A moment bootstrap for the Hubbard model on the chain at n = 1/2

Spin-½ electrons move on an infinite one-dimensional lattice. The bonds are j–(j+1). Each site has two bonds.

  H = −Σ_bonds t T_ij + Σ_sites U d_i,

with T_ij = Σ_σ (c†_iσ c_jσ + h.c.), n_i = n_i↑ + n_i↓ and d_i = n_i↑ n_i↓. Here t = 1 and U = 2. There are n = 1/2 electrons per site, and e is the ground-state energy per site. Which families of operators raise the lower bound on e most?

Bounds on e are rounded outwards (lower ones down, upper ones up), and a tiny safety margin can shift even round values. Gaps and percentages come from the rounded bounds.

For any operators O_a, the matrix ⟨O_a† O_b⟩ is positive semidefinite. The expectation values (moments) of a ground state averaged over the symmetries of H obey this. So the least energy of all symmetric moments that do, and that have the given density, is a lower bound, which a sum of squares certifies. The equation of motion
  [c_1↑, H] = −[c_0↑ + c_2↑] + 2 n_1↓ c_1↑
suggests which O to try.

Positive density matrices on single bonds, kept throughout, give e ≥ −1.00001. At that optimum the amplitudes g = ⟨c†_i↑ c_j↑⟩ around a site have Σg² = 2 × 0.250² ≈ 0.125, within Pauli's limit ⟨n↑⟩(1 − ⟨n↑⟩) = 0.250 × 0.750 ≈ 0.188. Operators are taken from windows: those of radius 0 to 8, counted in bonds, around the sites 0 1 hold 2, 4, 6, 8, …, 16 and 18 sites. Taking as O every c_i and c†_i in the largest window gives −0.90426. That optimum has Σg² = 2 × 0.226² ≈ 0.102. The site is empty, spin up, spin down or doubly occupied with probabilities 0.500, 0.250, 0.250 and 0, for which Cauchy–Schwarz allows 0.250(√0.500 + √0)² ≈ 0.125. Adding b_iσ = (2n_i,−σ − 1)c_iσ gives −0.85311. With windows of radius 0, 1, 2, 3, 5 and 8 this bound is −1.00001, −0.91710, −0.87030, −0.86081, −0.85461 and −0.85311.

Upper bounds come from trial states. Uncorrelated sites, filled at random so as to minimize just the on-site terms, have energy 0. A Hartree–Fock state with no appreciable local spins and about equal densities on all sites gives e ≤ −0.77531. Matrix-product states of bond dimension 16, 40 and 100 give e ≤ −0.80531, −0.80751 and −0.80792. A gap is the distance from a lower bound to −0.80792, relative to the energy 0.80792 gained over the uncorrelated sites.

Each round now tries every remaining family and keeps the best. One-site operators fill the window of radius 7, and the others that of radius 6, which has 13 bonds. Here a pair i, j is a bond; a triple i, j, k is any three connected sites; l is two bonds from i; ñ_i = n_i − 1; S is the spin. Adjoints and all spin components are included. The 4-site ρ is the density matrix of the sites 0 1 2 3. A ground state also has ⟨[H, O]⟩ = 0, which is tried for number-conserving O of low degree whose equation needs no new moments. Each entry is the rise of the rounded lower bound, in percent of the distance 0.04519 from −0.85311 to the upper bound, and 0 stands for anything under 0.05.
family | new moments at first | round 1 | round 2 | round 3 | round 4
{n_i, n_i², S_i, c†_i c_j} | 142 | 30.9 | 0.3 | 1.6 | 0.8
{c_i c_i, c_i c_j} | 51 | 1.1 | 0 | 0.1 | 0.1
ñ_i c_j | 93 | 47.5 | 3.8 | 6.2 | 1.4
S_i c_j | 126 | 62.1 | kept | kept | kept
c†_i c_j c_j | 93 | 6.4 | 4.2 | 5.1 | 1.4
S_i S_j | 35 | 0 | 0 | 0 | 0
{c†_i b_j, b†_i b_j} | 275 | 8.8 | 0.1 | 0 | 0
ñ_i b_j | 93 | 30.5 | 1.2 | 4.6 | 0.6
c†_i c_j c_k | 447 | 33.1 | 10.2 | kept | kept
c_i c_j c_k | 53 | 0 | 0 | 4.1 | 0
S_i c_l | 120 | 11.0 | 5.5 | 5.3 | 1.4
S_i S_l | 34 | 0 | 0 | 0 | 0
4-site ρ | 456 | 46.7 | 8.6 | 7.9 | kept
⟨[H, O]⟩ = 0 | 0 | no equations | no equations | 0.6 | 0
Once c†_i c_j c_k is in, the gain from c_i c_j c_k grows from 0% to 4.1%. Once c†_i c_j c_k is in, the gain from ñ_i b_j grows from 1.2% to 4.6%. Most of what ñ_i c_j offered in round 1 is also supplied by S_i c_j. Most of what 4-site ρ offered in round 1 is also supplied by S_i c_j.

In the ladder each row adds to those above it. The last columns are some uncertified means at one optimum. Sums and limits use their unrounded values.
added | moments | largest matrix | seconds for this solve alone | lower bound | gap | d_i | T_ij | S_i·S_j | Σg² | its Cauchy–Schwarz limit
bonds only | 10 | 4 | <0.1 | −1.00001 | 24% | 0.000 | 1.000 | 0.000 | 0.125 | 0.125
c_i | 26 | 18 | <0.1 | −0.90426 | 12% | 0.000 | 0.904 | −0.006 | 0.102 | 0.125
b_i | 58 | 36 | <0.1 | −0.85311 | 5.6% | 0.008 | 0.870 | −0.063 | 0.095 | 0.157
S_i c_j | 184 | 62 | 0.1 | −0.82506 | 2.1% | 0.025 | 0.874 | −0.067 | 0.096 | 0.175
c†_i c_j c_k | 818 | 134 | 4 | −0.82044 | 1.5% | 0.028 | 0.876 | −0.075 | 0.096 | 0.177
4-site ρ | 1210 | 134 | 6 | −0.81689 | 1.1% | 0.030 | 0.876 | −0.077 | 0.096 | 0.178
S_i c_l | 1569 | 158 | 10 | −0.81625 | 1.0% | 0.030 | 0.876 | −0.078 | 0.096 | 0.179

From the bound −0.81625 after round 4, leaving out c_i costs 0.02634; b_i costs 0.00724; c†_i c_j c_k costs 0.00262; S_i c_j costs 0.00224; 4-site ρ costs 0.00181; S_i c_l costs 0.00064.

The gap 0.00833 of the best bound splits among the terms of H by the difference of their uncertified means:
term | coefficient per site | mean in the bound | in the best trial state | part of the gap
d_i | 2 | 0.0300 | 0.0331 | 0.0062
T_ij | −1 | 0.8763 | 0.8742 | 0.0021

Result: −0.81625 ≤ e ≤ −0.80792, a gap of 1.0%. The best mean-field energy found, −0.77531, is too high by 0.03261 to 0.04094.